Quantum energy of scalar vibrations on the square lattice with axial second neighbours at T = 1/4

The infinite square lattice with axial second neighbours has a site at each integer (r₁,r₂). Sites that differ by (1,0) or (0,1) share a bond of type 1, and those that differ by (2,0) share a bond of type 2. Each site has one displacement u, with mass 1. Bonds have energy ½κ(u − u′)², with κ = 3 on type 1 and 1 on type 2. With ħ and Boltzmann's constant 1, bound W, the excess of the quantum over the classical mean energy per mode.

Bounds are rounded outwards (lower ones down, upper ones up), and the gaps between them come from the printed numbers.

W is the mean of g = T(y coth y − 1), y = 2√x, over the eigenvalues x = ω² of D, the matrix of force constants. As a sum of 2Tx/(x + ν²) over Matsubara frequencies ν, g(x) has derivatives of alternating sign. The largest absolute row sum of D is 28, so x ≤ 28.

Summing the squares in a row of Dᵏ gives the diagonal of D²ᵏ.
D²: 14² + 4×3² + 2×1² = 234; D⁴: 234² + 2×84² + 2×78² + 2×19² + 4×18² + 2×9² + 6×6² + 2×1² = 83434; D⁶: 4286² + 2×2025² + 2×1773² + 4×702² + 2×378² + 2×321² + 2×216² + 4×171² + 4×81² + 4×54² + 6×27² + 2×15² + 6×9² + 2×1² = 35574666.

For k = 0, 1, …, the moments mₖ = ⟨xᵏ⟩ begin 1, 14, 234, 4286, 83434, 1695984, 35574666, 763678146. The means of (28 − x)xᵏ begin 14, 158, 2266, 36574, 640168, 11912886.

A Gauss, Radau or Lobatto rule replaces the spectrum by a few weighted nodes with the same moments up to order K, fixing none, one or both ends of x's range as nodes. The others are the roots of a polynomial that is orthogonal under the weight which vanishes at those ends. The rule integrates a Hermite interpolant of g, whose remainder has one sign, so rules with a node at 0 give lower bounds and the others upper bounds.
K = 1: Lobatto gives (1/2) g(0) + (1/2) g(28), so W ≥ 1.197.
   Gauss gives g(14), so W ≤ 1.621.
K = 2: Radau gives (19/117) g(0) + (98/117) g(117/7), so W ≥ 1.502.
   Radau gives (98/117) g(79/7) + (19/117) g(28) ≈ 1.198 + 0.389, so W ≤ 1.587.
K = 3: Lobatto gives (845/7931) g(0) + 0.8066 g(1133/79) + (656/7553) g(28) ≈ 0 + 1.3257 + 0.2081, so W ≥ 1.533.
   Gauss, from the roots of 19x² − 505x + 2624, gives 0.44275 g(7.084) + 0.55725 g(19.49) ≈ 0.479 + 1.091, so W ≤ 1.570.
K = 4: Radau, from the roots of 164x² − 5161x + 36055, gives 0.06038 g(0) + 0.54431 g(10.468) + 0.3953 g(21.00) ≈ 0 + 0.744 + 0.807, so W ≥ 1.551.
   Radau, from the roots of 845x² − 19251x + 80492, gives 0.31694 g(5.5174) + 0.64036 g(17.265) + 0.04270 g(28) ≈ 0.2931 + 1.1703 + 0.1023, so W ≤ 1.566.
K = 5: Lobatto, from the roots of 160984x² − 4567465x + 28240803, gives 0.04869 g(0) + 0.4451 g(9.105) + 0.4839 g(19.27) + 0.022267 g(28) ≈ 0 + 0.5603 + 0.9411 + 0.0533, so W ≥ 1.5547.
   Gauss, from the roots of 17416x³ − 667995x² + 7016265x − 16561856, gives 0.1659016 g(3.317922) + 0.54611013 g(13.014056) + 0.28798828 g(22.023271) ≈ 0.1098280 + 0.8485197 + 0.6037524, so W ≤ 1.5622.

Gaps are relative to the last row's midpoint, W ≈ 1.56, and some odd K are skipped.
K | W ≥ | W ≤ | gap/W
6 | 1.5580 | 1.5614 | 0.22%
7 | 1.5587 | 1.5606 | 0.12%
8 | 1.55944 | 1.56035 | 0.058%
10 | 1.55979 | 1.56005 | 0.017%
12 | 1.559892 | 1.559962 | 0.0045%
14 | 1.559917 | 1.559937 | 0.0013%
16 | 1.5599244 | 1.5599301 | 0.00037%
18 | 1.5599264 | 1.5599280 | 0.00010%
These rules and 20 exact moments took 0.1 s. The Wigner–Kirkwood series begins 14/3 − 104/5 + 137152/945 − 5339776/4725 ≈ −1001, with growing terms. Over a range of T, K = 8 gives:
T | W ≥ | W ≤
1 | 0.937623 | 0.937624
1/2 | 1.321205 | 1.321234
1/4 | 1.55944 | 1.56035
1/8 | 1.6819 | 1.6848
1/16 | 1.7431 | 1.7473

The derivatives of √x and ln x alternate too, so the K = 18 rules put the zero-point energy per mode at 1.80811 ≤ ⟨ω⟩/2 ≤ 1.80871. For the classical free energy T⟨ln(ω/T)⟩ they give only the upper bound 0.6551, since the lower rule has a node at ω = 0.